Ten quantum particles joined as a tree with six leaves: bounds from springs

Ten distinguishable particles of mass 1 move in the two-dimensional continuum at zero total momentum. They are bonded along 1–2, 1–3, 1–4, 1–5, 2–6, 2–8, 2–10, 6–7, 8–9, and H = Σpᵢ²/2mᵢ + Σ_bonds v(r), with ħ = 1. Bound the ground-state energy E for v = −1/r and v = r.

Bounds are rounded outwards (lower ones down, upper ones up), and the constants in their formulas in the safe direction. Percentages come from the printed numbers.

If the kinetic energy is at least Σap², with each p conjugate to its bond, then E is at least the sum of the lowest levels e(a) of ap² + v. The naive split divides each particle's 1/2m equally among its bonds. Any springs kr²/2 on the bonds give a split that wastes nothing: if their ground state has ⟨r²⟩ = D on a bond, then a = kD²/2 and p = Σₗ⟨rₗ·r⟩pₗ/⟨r²⟩ (optimized Hall–Post). In the tables D, a and e are rounded down in turn, and sums count each bond of a row. For k = 1 the normal modes' z = ω² solve (z − 1)²(z² − 3z + 1)(z⁵ − 13z⁴ + 57z³ − 98z² + 60z − 10) = 0, and are 0.264, 0.382, 0.754, 1, 1, 2.12, 2.62, 4.15, 5.71, so Σω = ΣD ≈ 11.50.
bonds | naive a | D | a
1–2 | 1/8 + 1/8 = 1/4 | 1.137009 | 0.646394
1–3, 1–4, 1–5 | 1/8 + 1/2 = 5/8 | 1.303110 | 0.849047
2–6, 2–8 | 1/8 + 1/4 = 3/8 | 1.224632 | 0.749861
2–10 | 1/8 + 1/2 = 5/8 | 1.299918 | 0.844893
6–7, 8–9 | 1/4 + 1/2 = 3/4 | 1.352772 | 0.914996

For v = −1/r, scaling gives e(a) = −1/a. The best springs obey k ∝ 1/D^(3/2), solved by iteration (0.1 s) and rounded.
bond | naive e | e at k = 1 | tuned k | D | a | e
1–2 | −4.0000 | −1.5471 | 1 | 1.1869 | 0.7043 | −1.4199
1–3 (×3) | −1.6000 | −1.1778 | 0.6 | 1.6675 | 0.8341 | −1.1989
2–6 (×2) | −2.6667 | −1.3336 | 0.78 | 1.4019 | 0.7664 | −1.3049
2–10 | −1.6000 | −1.1836 | 0.62 | 1.6309 | 0.8245 | −1.2129
6–7 (×2) | −1.3334 | −1.0930 | 0.49 | 1.9057 | 0.8897 | −1.1240
Summing over bonds gives E ≥ −18.4002 (naive), −11.1173 (k = 1) and −11.0873 (tuned k). Parabolas α + 0.359 kr²/2 that touch v lie above it, so envelope theory gives Σα + Σω ≤ −8.3162 + 9.2545 × √0.359, and E ≤ −2.7712. A Gaussian with variances sD has ⟨H⟩ ≤ 2.3137/s − 8.9761/√s, so E ≤ −8.7057 at s = 0.266. Write it as exp(−ρ²/4s). Any function of this hyperradius ρ sees at most −0.51416∇² − 36.469/ρ in 18 dimensions, the operator that reproduces those terms, so E ≤ −8.9505. On a tree, a product of two-body ground states has no cross terms, so E ≤ 9 e(1) ≤ −9.0000.
Thus −11.0873 ≤ E ≤ −9.0000. Relative to the best upper bound, the three splits fall short by 104%, 24% and 23%, and the envelope misses by 69%. Tuning the springs closes 1% of the gap left at k = 1.

For v = r, scaling gives e(a) ≥ 1.73721 a^(1/3). The best springs obey k ∝ 1/√D, solved by iteration (0.1 s) and rounded.
bond | naive e | e at k = 1 | tuned k | D | a | e
1–2 | 1.094 | 1.50205 | 1 | 1.145443 | 0.656019 | 1.50946
1–3 (×3) | 1.485 | 1.64498 | 0.92 | 1.356816 | 0.846836 | 1.64355
2–6 (×2) | 1.252 | 1.57826 | 0.96 | 1.251948 | 0.752339 | 1.57999
2–10 | 1.485 | 1.64230 | 0.92 | 1.352341 | 0.841260 | 1.63994
6–7 (×2) | 1.578 | 1.68652 | 0.9 | 1.423400 | 0.911730 | 1.68451
Summing over bonds gives E ≥ 12.694 (naive), 14.60885 (k = 1) and 14.60905 (tuned k). Parabolas α + 0.911 kr²/2 that touch v lie above it, so envelope theory gives Σα + Σω ≤ 5.299 + 11.101 × √0.911, and E ≤ 15.895. A Gaussian with variances sD has ⟨H⟩ ≤ 2.7751/s + 12.974 √s, so E ≤ 14.664 at s = 0.568. Functions of its hyperradius see at most −0.61669∇² + 3.1008 ρ in 18 dimensions, so E ≤ 14.655. On a tree, a product of two-body ground states has no cross terms, so E ≤ 9 e(1) ≤ 15.635, as e(1) ≤ 1.73722.
Thus 14.60905 ≤ E ≤ 14.655. Relative to the best upper bound, the three splits fall short by 13%, 0.31% and 0.31%, and the envelope misses by 8.5%. Tuning the springs closes under 1% of the gap left at k = 1.